Six s and d bosons between the U(5), O(6) and SU(3) limits: the lowest L = 0 level

In the interacting boson model of a nucleus, six bosons occupy one s and five d states. With n_d the number of d bosons, d̃_m = (−1)^m d_(−m) and T_k = [d† × d̃] coupled to rank k,
H = −Q·Q − n_d², Q = d†s + s†d̃ − 0.2 (√7/2) T₂,
in units of the quadrupole strength. Bound E, the lowest energy with angular momentum L = 0.

After allowing for any numerical error, bounds are rounded outwards (lower ones down, upper ones up), and gaps come from the printed numbers. In the pair matrices, diagonal elements are rounded down, and the others away from zero.

Q = 0.8 Q′ + 0.2 Q″ mixes generators of O(6) and SU(3), so Q·Q = 0.8 Q′·Q′ + 0.2 Q″·Q″ − 0.28 T₂·T₂. In the labels σ of O(6) and τ of O(5), Q′·Q′ = σ(σ + 4) − τ(τ + 3), while Q″·Q″ = C/2 − 3L(L + 1)/8 with the SU(3) Casimir C = λ² + μ² + λμ + 3λ + 3μ, and T₂·T₂ = [4n_d(n_d + 5) − 4τ(τ + 3) + L(L + 1)]/14. So at L = 0, H = f − 0.8 σ(σ + 4) − 0.1 C, with f = 0.4 n_d − 0.92 n_d² + 0.72 τ(τ + 3), and E is at least the sum of the parts' minima. This L allows τ = 0, 3, 6 with n_d = τ, τ + 2, …, and f is least at n_d = 6, τ = 0. With σ ≤ 6 and C ≤ 12·15 (at λ = 12, μ = 0), E ≥ −30.72 − 48 − 18 ≥ −96.72. The first two parts both conserve τ, and together are tridiagonal in n_d, since σ(σ + 4) = 6·10 − P†P with P = d̃·d̃ − s². At τ = 0 the diagonal is (−24, −33.28, −37.12, −35.52) and the off-diagonal −0.8·(√300, √336, √108), with no eigenvalue below −54.79. Next, τ = 3 has none below −47.09 and τ = 6 none below −39.84. So E ≥ −54.79 − 18 ≥ −72.79.

H is also a sum over 15 pairs, once one-body terms are shared among 5 partners. On the pair states (s², d²) of spin 0, (sd, d²) of spin 2 and d² of spin 4, the pair Hamiltonian, rounded so that its lowest eigenvalues can only fall, is [−2, −4.4722; −4.4722, −2.968], [−3.414, 0.7484; 0.7484, −2.798] and −2.868, with lowest eigenvalues ≥ −6.9824, −3.9154 and −2.868. So E ≥ 15·(−6.9824) ≥ −104.74. Fixing ⟨L·L⟩ = 0 gives −85.77. That optimum is no state, since its unrounded moments give ⟨|d†s − s†d̃|²⟩ ≈ −32 and ⟨T₃·T₃⟩ ≈ −6.8.

Squares of one-body operators can't be negative, so they can be subtracted from H first, as can any multiple of L·L, which vanishes in this sector. The best choice, rounded, is O₁†·O₁ + 0.35 T₃·T₃ + 0.153 L·L, with O₁ = −0.44 d†s + 0.66 s†d̃ + 0.07 (√7/2) T₂. The pair matrices become [−2.3872, −3.1735; −3.1735, −0.9101], [−4.6073, 0.7196; 0.7196, −3.1772] and −4.9078, with lowest eigenvalues ≥ −4.907, −4.9068 and −4.9078. So E ≥ 15·(−4.9078) ≥ −73.62. Unrounded, the bound is −73.61. Reoptimized, it falls to −78.32 without the squares of rank 2 and −73.91 without T₃·T₃, while any other one kind can be left out to these digits.

The lowest L = 0 states of the three symmetry limits, and diagonalization (48 states), give upper bounds. The relaxations' moments are uncertified.
source | bound on E | ⟨n_d⟩ | ⟨n_d²⟩ | ⟨Q·Q⟩
U(5) vibrator | ≤ −29.99 | 0 | 0 | 30.00
O(6) γ-soft rotor | ≤ −66.77 | 2.14 | 6.43 | 60.34
SU(3) rotor | ≤ −69.66 | 3.64 | 14.81 | 54.85
diagonalization | ≤ −70.95 | 3.22 | 12.47 | 58.49
with squares (30 ms) | ≥ −73.61 | 3.30 | 13.82 | 59.78
pairs and L·L (20 ms) | ≥ −85.77 | 3.42 | 20.54 | 65.22
So −72.79 ≤ E ≤ −70.95, with the lower bound from the tridiagonal matrices. Relative to the quadrupole energy 58.49, the gaps are 44% for the separate Casimirs, 3.1% for the tridiagonal bound, 25% for pairs with ⟨L·L⟩ fixed and 4.5% with squares.

Two lower bounds and the upper bound, for even L up to 8:
L | tridiagonal | with squares | E ≤
0 | −72.79 | −73.61 | −70.95
2 | −70.27 | −72.68 | −68.86
4 | −66.50 | −70.34 | −65.06
6 | −61.10 | −66.39 | −59.91
8 | −55.55 | −60.94 | −54.16
E(2) − E(0) lies between 0.68 and 3.93, and the ratio [E(4) − E(0)]/[E(2) − E(0)] between 1.60 and 8.67.